Bounds on the singular moments of Ar¹⁶⁺ in its 1¹S state

Ar¹⁶⁺ has H = −½∇₁² − ½∇₂² − 18/r₁ − 18/r₂ + 1/r₁₂, in atomic units, in the continuum, with a fixed nucleus. ψ is its lowest ¹S state, 1¹S. Enclose ⟨1/r₁² + 1/r₂²⟩ and ⟨1/r₁₂²⟩, using Hylleraas trial functions φ: exponentials times polynomials in r₁, r₂ and r₁₂, integrated in interval arithmetic. Bounds are rounded outwards. Widths are taken from the printed bounds; other table entries, intermediate steps and diagnostics use unrounded values.

Temple's L is rounded down. The table's values of τ and the margins after “within” are rounded up.

Dropping the repulsion lowers every level, so the second ¹S level of Ar¹⁶⁺ is above the bare 1s2s energy, β = −162(1 + 1/4) = −405/2 = −202.5. The 252-term function has the energy U = −312.907186054 and variance 0.000972, so Temple gives L = U − 0.000972/110.4 ≈ −312.90719486.

φ = exp(−ζ(r₁ + r₂)), with ζ = 283/16, has E = −ζ² ≈ −312.847656, so by Eckart its angle to the 1¹S state has tan θ ≤ τ = √((E − L)/(β − E)) = √(0.059539/110.35) ≈ 0.02323. Half of the kinetic energy T binds each electron by at most 324, so T ≤ 2(H + 648). The error δ = φ − ψ cos θ has ‖δ‖² = sin²θ and carries all of φ's excess energy, so ⟨δ|T|δ⟩ ≤ 2(0.0595 + 0.000539×335.1) ≈ 0.481. For A ≥ 0, √⟨A⟩ obeys the triangle inequality.

For A = 1/r₁² + 1/r₂², φ has the mean a = 4ζ² ≈ 1251. Hardy's inequality gives A ≤ 8T, so cos θ √⟨A⟩ is within √(8×0.480) < 1.97 of √a = 35.38, and ⟨A⟩ lies in [1110, 1400].

For A = 1/r₁₂², φ has the mean a = 2ζ²/3 ≈ 208.6. Hardy's inequality in the relative coordinate gives A ≤ 4T, so cos θ √⟨A⟩ is within √(4×0.480) ≈ 1.39 of √a = 14.44, and ⟨A⟩ lies in [170, 251].

Each row takes the same L, and all terms up to a total degree, with the exponents (18, 18) from degree 1 and (21.5, 21.5) from degree 6. The coefficients minimize E, but at degree 1 they are then rounded to two digits:
degree | terms | seconds | E − L | τ | ⟨1/r₁² + 1/r₂²⟩ in φ | in ψ | ⟨1/r₁₂²⟩ in φ | in ψ
0 | 1 | 0.63 (mostly shared set-up) | 0.0595 | 0.0233 | 1251 | [1110, 1400] | 208.6 | [170, 251]
1 | 3 | 0.079 | 0.0114 | 0.0102 | 1254 | [1190, 1320] | 204.3 | [187, 223]
2 | 7 | 0.080 | 0.000883 | 0.00283 | 1257 | [1240, 1274] | 203.4 | [198.6, 208.3]
3 | 13 | 0.16 | 0.000200 | 0.00135 | 1257 | [1249, 1266] | 203.3 | [201.0, 205.7]
4 | 22 | 0.23 | 5.99×10⁻⁵ | 0.000737 | 1257.3 | [1252.8, 1261.7] | 203.26 | [202.0, 204.6]
6 | 50 | 1.2 | 1.03×10⁻⁵ | 0.000306 | 1257.3 | [1255.4, 1259.2] | 203.24 | [202.7, 203.8]
8 | 95 | 2.5 | 9.06×10⁻⁶ | 0.000287 | 1257.3 | [1255.5, 1259.0] | 203.24 | [202.74, 203.73]
12 | 252 | 16 | 8.80×10⁻⁶ | 0.000283 | 1257.3 | [1255.5, 1259.0] | 203.24 | [202.75, 203.72]

The last intervals are 0.28% and 0.48% of their middles wide. From degree 6 on, most of E − L is Temple's own gap U − L, so that only a better L would help much. What follows uses the last row. The inequality of Hoffmann-Ostenhof and Thirring turns the first into a bound on the density at the nucleus: ρ(0) ≤ 18×1259.0/(2π) ≈ 3607. Without the repulsion, ρ(0) would be 11664/π ≈ 3713, so the repulsion provably lowers it.